Sum-rule bounds on the π polarizability of maleic anhydride

Maleic anhydride, C₄H₂O₃, is the planar ring O–C(O)–CH–CH–C(O), numbered 1 to 5 in that order, with O6 on C2 and O7 on C5. The ring atoms lie on a circle in the yz plane, with z pointing from its centre to O1 and numbers increasing from +z towards +y, and outside bonds are radial. Its bonds, and their symmetric copies, are O1–C2 = 1.38, C2–C3 = 1.49, C3–C4 = 1.35, C2–O6 = 1.19 and C–H = 1.09 Å. Ĥ is the Coulomb Hamiltonian of 8 π electrons (42 more are frozen) in 7 orbitals: π₁² π₂² π₃² π₄² of Hartree–Fock (RHF) in cc-pVDZ, and the 3 virtual π combinations closest to the STO-3G space. Its rounded integrals define a finite-basis problem, not the continuum one. Energies are in Eh, with totals counted from E(RHF) = −377.255 Eh. The Fock levels are π₁ −0.701 (45% on O1), π₂ −0.579 (31% each on O6 and O7), π₃ −0.506 (44% on O1), π₄ −0.438 (39% each on C3 and C4), π₅ 0.097 (22% each on C3 and C4), π₆ 0.280 (30% each on C2 and C5) and π₇ 0.330 (27% each on C3 and C4). Percentages are uncertified weights of orbitals on atoms and, below, of vectors in excitations i → a of the RHF determinant (only the largest are listed).

ψ is the lowest of 254 ¹A₁ states (in C₂v). An excited state n, at ω above it, has strength s = |⟨n|Y|ψ⟩|², where Y sums the electrons' coordinates. Bound α_yy = 2Σs/ω, and likewise α_zz, in atomic units, from the sums m_k = Σsωᵏ, which are expectation values in ψ, and a sharp floor under ω. Bounds are rounded outwards. Widths are taken from the printed bounds; other table entries, intermediate steps and diagnostics use unrounded values.

Y takes ψ into 236 excited ¹B₂ states, as 50% π₄ → π₅, 17% π₃ → π₇ and 14% π₃ → π₅. The lowest (53% π₃ → π₅) has ω ≥ Δ = 0.341. Both ψ and Δ come from an untimed diagonalization, and are then verified. The sums are m₀ = 6.38701, m₁ = 2.76971, m₂ = 1.26363 and m₃ = 0.618586. Putting every ω at Δ gives Unsöld's α_yy ≤ 2m₀/Δ = 12.774/0.341 ≈ 37.5. The mean is a₁ = m₁/m₀ = 0.43365, so by convexity α_yy ≥ 12.774/0.43365 ≈ 29.4. With the variance b₁² = m₂/m₀ − a₁² ≈ 0.00979, the worst case is a 2×2 matrix with elements a₁, b₁ and a* that has one level at Δ. That needs a* = 0.341 + 0.00979/(0.43365 − 0.341) ≈ 0.4467, so α_yy ≤ 12.774/(0.43365 − 0.00979/0.4467) ≈ 31.1. From m₃ the true element is a₂ ≈ 0.6954, and 12.774/(0.43365 − 0.00979/0.6954) ≈ 30.44 is a lower bound again. In general the sums through m_2k fix k Lanczos steps, and α_yy = 2m₀/(a₁ − b₁²/(a₂ − b₂²/…)). As the derivatives of 1/ω alternate in sign, this is too low when cut off after a_k (Gauss), and too high when closed by the a* that puts a pole at Δ (Radau):
k | a_k | b_k | a* | α_yy ≥ | ≤ | width/middle
1 | 0.4336 | 0.09896 | 0.4467 | 29.4 | 31.1 | 5.6%
2 | 0.6954 | 0.2853 | 0.6683 | 30.44 | 30.67 | 0.75%
3 | 1.114 | 0.3525 | 0.6201 | 30.566 | 30.597 | 0.10%
4 | 1.426 | 0.4063 | 0.5459 | 30.5779 | 30.5815 | 0.012%

The 4 steps take 0.3 ms. At k = 2, Gauss puts the rounded strengths 5.741 at 0.400 and 0.646 at 0.729, and Radau 2.512 at 0.341, 3.763 at 0.479 and 0.112 at 0.977. The uncertified spectrum's main lines are 4.45 at 0.378 (70% π₄ → π₅), 0.296 at 0.455 (21% π₁ → π₅) and 1.46 at 0.560 (54% π₃ → π₇). Radau's pole at Δ gives 48% of its bound, but the real level only 0.013% of α_yy. The upper side has 39% of the unrounded slack. The oscillator strengths sum to 2m₁ = 5.54, against 8 active electrons.

Z takes ψ into 253 excited ¹A₁ states, as 51% π₄ → π₆, 23% π₂ → π₅ and 8.0% π₁ → π₆. The lowest (29% π₂ → π₅) has ω ≥ Δ = 0.378. Here m₀ = 1.571, so α_zz ≤ 3.143/0.378 ≈ 8.32, and then:
k | a_k | b_k | a* | α_zz ≥ | ≤ | width/middle
1 | 0.5287 | 0.08018 | 0.4207 | 5.94 | 6.13 | 3.1%
2 | 0.9308 | 0.3305 | 0.5922 | 6.022 | 6.043 | 0.35%
3 | 1.265 | 0.4519 | 0.6814 | 6.0307 | 6.0337 | 0.050%

By each table's last row, the difference α_yy − α_zz lies in [24.5442, 24.5508], and its sign is settled at k = 1. At a frequency ν < 0.341, 2/ω becomes 1/(ω − ν) + 1/(ω + ν). At k = 4, the ν² coefficient of α_yy lies in [188.88, 189.32], and α_yy(ν) in:
ν | k = 1 | k = 2 | k = 4
0.1 | [31.1, 33.3] | [32.38, 32.77] | [32.5995, 32.6091]
0.2 | [37.4, 43.3] | [40.1, 41.8] | [40.850, 40.933]
0.31 | [60.2, 131.6] | [73.7, 112.2] | [82.0, 88.6]